Ground-state bootstrap of a triangle of double wells

On the whole of ℝ³, with ħ = 1, H = ½(p_x² + p_y² + p_z²) + V and
  V = −(x² + y² + z²) + (x⁴ + y⁴ + z⁴) − 2yz − 0.5(xy + xz) − 0.5(x + y + z).
Bound the ground energy E₀ on both sides.

Bounds, including derived ones, are rounded outwards (lower ones down, upper ones up). Widths, growth factors and percentages come from the printed numbers.

Expanded, V = x⁴ + y⁴ + z⁴ − x² − 0.5xy − 0.5xz − y² − 2yz − z² − 0.5x − 0.5y − 0.5z. The ground state is invariant under (y, z) → (z, y). The partial derivatives of V are
  V_x = 4x³ − 2x − 0.5y − 0.5z − 0.5
  V_y = 4y³ − 0.5x − 2y − 2z − 0.5
  V_z = 4z³ − 0.5x − 2y − 2z − 0.5
Stationarity, ⟨[H, O]⟩ = 0, gives
  O = xp_x: ⟨p_x²⟩ = 4⟨x⁴⟩ − 2⟨x²⟩ − 0.5⟨xy⟩ − 0.5⟨xz⟩ − 0.5⟨x⟩
  O = yp_y: ⟨p_y²⟩ = 4⟨y⁴⟩ − 0.5⟨xy⟩ − 2⟨y²⟩ − 2⟨yz⟩ − 0.5⟨y⟩
  O = p_x: 4⟨x³⟩ − 2⟨x⟩ − 0.5⟨y⟩ − 0.5⟨z⟩ − 0.5 = 0
  O = p_y: 4⟨y³⟩ − 0.5⟨x⟩ − 2⟨y⟩ − 2⟨z⟩ − 0.5 = 0
  O = xp_y − yp_x: −4⟨x³y⟩ + 4⟨xy³⟩ − 0.5⟨x²⟩ − 2⟨xz⟩ + 0.5⟨y²⟩ + 0.5⟨yz⟩ − 0.5⟨x⟩ + 0.5⟨y⟩ = 0
So E₀ = ⟨ε⟩, with ε = 3x⁴ + 3y⁴ + 3z⁴ − 2x² − xy − xz − 2y² − 4yz − 2z² − 0.75x − 0.75y − 0.75z.

Every state has ⟨O†O⟩ ≥ 0, and the ground state also has ⟨O†[H, O]⟩ ≥ 0, as O cannot lower its energy. For O = ∂_x + W, with a polynomial W, these are ⟨P⟩ ≥ 0 and ⟨N⟩ ≥ 0, where
  P = xV_x + W² − W_x, N = ½V_xx − 2WV_x + 0.5|∇W|², and likewise in the other variables.

From below:
  O = ∂_x − 1 + x − 0.4y − 0.4z + 0.5x² + 0.3y² + 0.3z²: P₁ = 4.25x⁴ + 0.3x²y² + 0.3x²z² + 0.09y⁴ + 0.18y²z² + 0.09z⁴ + x³ − 0.4x²y − 0.4x²z + 0.6xy² + 0.6xz² − 0.24y³ − 0.24y²z − 0.24yz² − 0.24z³ − 2x² − 1.3xy − 1.3xz − 0.44y² + 0.32yz − 0.44z² − 3.5x + 0.8y + 0.8z
  O = ∂_y − 1.2 − 0.4x + 1.2y − 0.9z + 0.3x² + 0.5y² + 0.4z²: P₂ = 0.09x⁴ + 0.3x²y² + 0.24x²z² + 4.25y⁴ + 0.4y²z² + 0.16z⁴ − 0.24x³ + 0.72x²y − 0.54x²z − 0.4xy² − 0.32xz² + 1.2y³ − 0.9y²z + 0.96yz² − 0.72z³ − 0.56x² − 1.46xy + 0.72xz − 1.76y² − 4.16yz − 0.15z² + 0.96x − 4.38y + 2.16z + 0.24
  O = ∂_z − 1.2 − 0.4x − 0.9y + 1.2z + 0.3x² + 0.4y² + 0.5z²: P₃ = 0.09x⁴ + 0.24x²y² + 0.3x²z² + 0.16y⁴ + 0.4y²z² + 4.25z⁴ − 0.24x³ − 0.54x²y + 0.72x²z − 0.32xy² − 0.4xz² − 0.72y³ + 0.96y²z − 0.9yz² + 1.2z³ − 0.56x² + 0.72xy − 1.46xz − 0.15y² − 4.16yz − 1.76z² + 0.96x + 2.16y − 4.38z + 0.24
  ε − 0.5P₁ − 0.5P₂ − 0.5P₃ = 0.785x⁴ − 0.42x²y² − 0.42x²z² + 0.75y⁴ − 0.49y²z² + 0.75z⁴ − 0.26x³ + 0.11x²y + 0.11x²z + 0.06xy² + 0.06xz² − 0.12y³ + 0.09y²z + 0.09yz² − 0.12z³ − 0.44x² + 0.02xy + 0.02xz − 0.825y² − 0.825z² + 0.04x − 0.04y − 0.04z − 0.24
This equals −1.75 + vᵀGv, where the positive pivots of G's Gaussian elimination show that it is a sum of squares:
  v = (z², y², x², z, y, x, 1), G = [0.75, −0.245, −0.21, −0.06, 0.045, 0.03, −0.43; −0.245, 0.75, −0.21, 0.045, −0.06, 0.03, −0.43; −0.21, −0.21, 0.785, 0.055, 0.055, −0.13, −0.27; −0.06, 0.045, 0.055, 0.035, 0, 0.01, −0.02; 0.045, −0.06, 0.055, 0, 0.035, 0.01, −0.02; 0.03, 0.03, −0.13, 0.01, 0.01, 0.1, 0.02; −0.43, −0.43, −0.27, −0.02, −0.02, 0.02, 1.51], pivots ≈ 0.75, 0.67, 0.61, 0.025, 0.025, 0.051, 0.034
Hence E₀ ≥ −1.75.

From above:
  O = ∂_x + 2.6x − 0.1y − 0.1z: N₄ = −20.8x⁴ + 0.8x³y + 0.8x³z + 16.4x² + 2.2xy + 2.2xz − 0.1y² − 0.2yz − 0.1z² + 2.6x − 0.1y − 0.1z + 2.39
  O = ∂_y − 0.1x + 2.6y − 0.3z: N₅ = 0.8xy³ − 20.8y⁴ + 2.4y³z − 0.1x² + 2.2xy − 0.7xz + 16.4y² + 9.2yz − 1.2z² − 0.1x + 2.6y − 0.3z + 2.43
  O = ∂_z − 0.1x − 0.3y + 2.6z: N₆ = 0.8xz³ + 2.4yz³ − 20.8z⁴ − 0.1x² − 0.7xy + 2.2xz − 1.2y² + 9.2yz + 16.4z² − 0.1x − 0.3y + 2.6z + 2.43
  −ε − 0.17N₄ − 0.17N₅ − 0.17N₆ − 0.08V_x − 0.03V_y − 0.03V_z = 0.536x⁴ − 0.136x³y − 0.136x³z − 0.136xy³ − 0.136xz³ + 0.536y⁴ − 0.408y³z − 0.408yz³ + 0.536z⁴ − 0.32x³ − 0.12y³ − 0.12z³ − 0.754x² + 0.371xy + 0.371xz − 0.567y² + 0.906yz − 0.567z² + 0.532x + 0.536y + 0.536z − 1.1625
This is −2.4 plus a sum of squares, whose exact Gram matrix has size 10.
Hence E₀ ≤ 2.4.

Give weight 1 to x, y and z and weight 2 to each momentum. Both conditions, for all O up to a total weight, and stationarity, for products of two such O, form a semidefinite program in the moments. Its least and greatest ⟨H⟩ bound E₀, and its duals are checked exactly. The width between the bounds is relative to the zero-point energy, E₀ − min V ≈ 4.45.

constraints | free moments | lower | upper | width | seconds
⟨V⟩ with position moments only | 21 | −4.6204 | none | — | 0.02
weight 2, without ⟨O†[H, O]⟩ ≥ 0 | 18 | −1.39 | none | — | 0.04
weight 2 (13 operators) | 28 | −1.39 | 1.98 | 0.76 | 0.06
weight 3 (32 operators) | 78 | −0.199 | 0.54 | 0.17 | 0.4
weight 4 (71 operators) | 149 | −0.16851 | −0.130 | 0.0087 | 5
weight 5 (140 operators) | 297 | −0.1678928 | −0.167830 | 1.4×10⁻⁵ | 62

Trial states give E₀ ≤ −0.126 (Hartree product) and E₀ ≤ −0.1678895 (24 oscillator states a variable). The bootstrap's upper bound passes the first at weight 4.

With constraints left out at weight 3, each bound's distance from the opposite end of the best interval, [−0.1678928, −0.1678895], grows by the factor in brackets:

restriction | lower | upper
momenta appear in no product | −0.227 (×1.9) | 1.81 (×2.8)
no O above weight 2 mixes variables | −0.223 (×1.8) | 1.10 (×1.8)
⟨O†O⟩ only without momenta | −3.01 (×91) | 1.83 (×2.8)
⟨O†O⟩ only to weight 2 | −1.39 (×39) | 1.97 (×3.0)
no O of weight 3 acts on y or z | −0.94 (×25) | 1.60 (×2.5)

The same constraints bound other means. The further columns are uncertified.

mean of | certified at weight 3 | a loose optimum at weight 2, without ⟨O†[H, O]⟩ ≥ 0 | Hartree product state
x | [0.27, 0.62] | 0.070 | 0.61
y | [0.23, 0.83] | 0.058 | 0.84
x² | [0.51, 0.67] | 0.83 | 0.63
y² | [0.70, 0.93] | 1.10 | 0.89
xy | [0.30, 0.55] | 0.60 | 0.51
yz | [0.49, 0.76] | 0.86 | 0.70
x⁴ | [0.60, 0.83] | 0.71 | 0.78
p_x² | [0.88, 1.15] | 0.54 | 1.07

The covariance of x and y is in [−0.22, 0.49], which leaves its sign open. A Gaussian with variances 0.22, 0.17 and 0.17, centred at (0.62, 0.86, 0.86), gives E₀ ≤ 0.010, above the best upper bound by 4.0% of the zero-point energy. The harmonic approximation min V + ½Σω, with min V ≈ −4.620 and ω ≈ 2.96, 3.30, 3.83, gives 0.425, which is provably too high.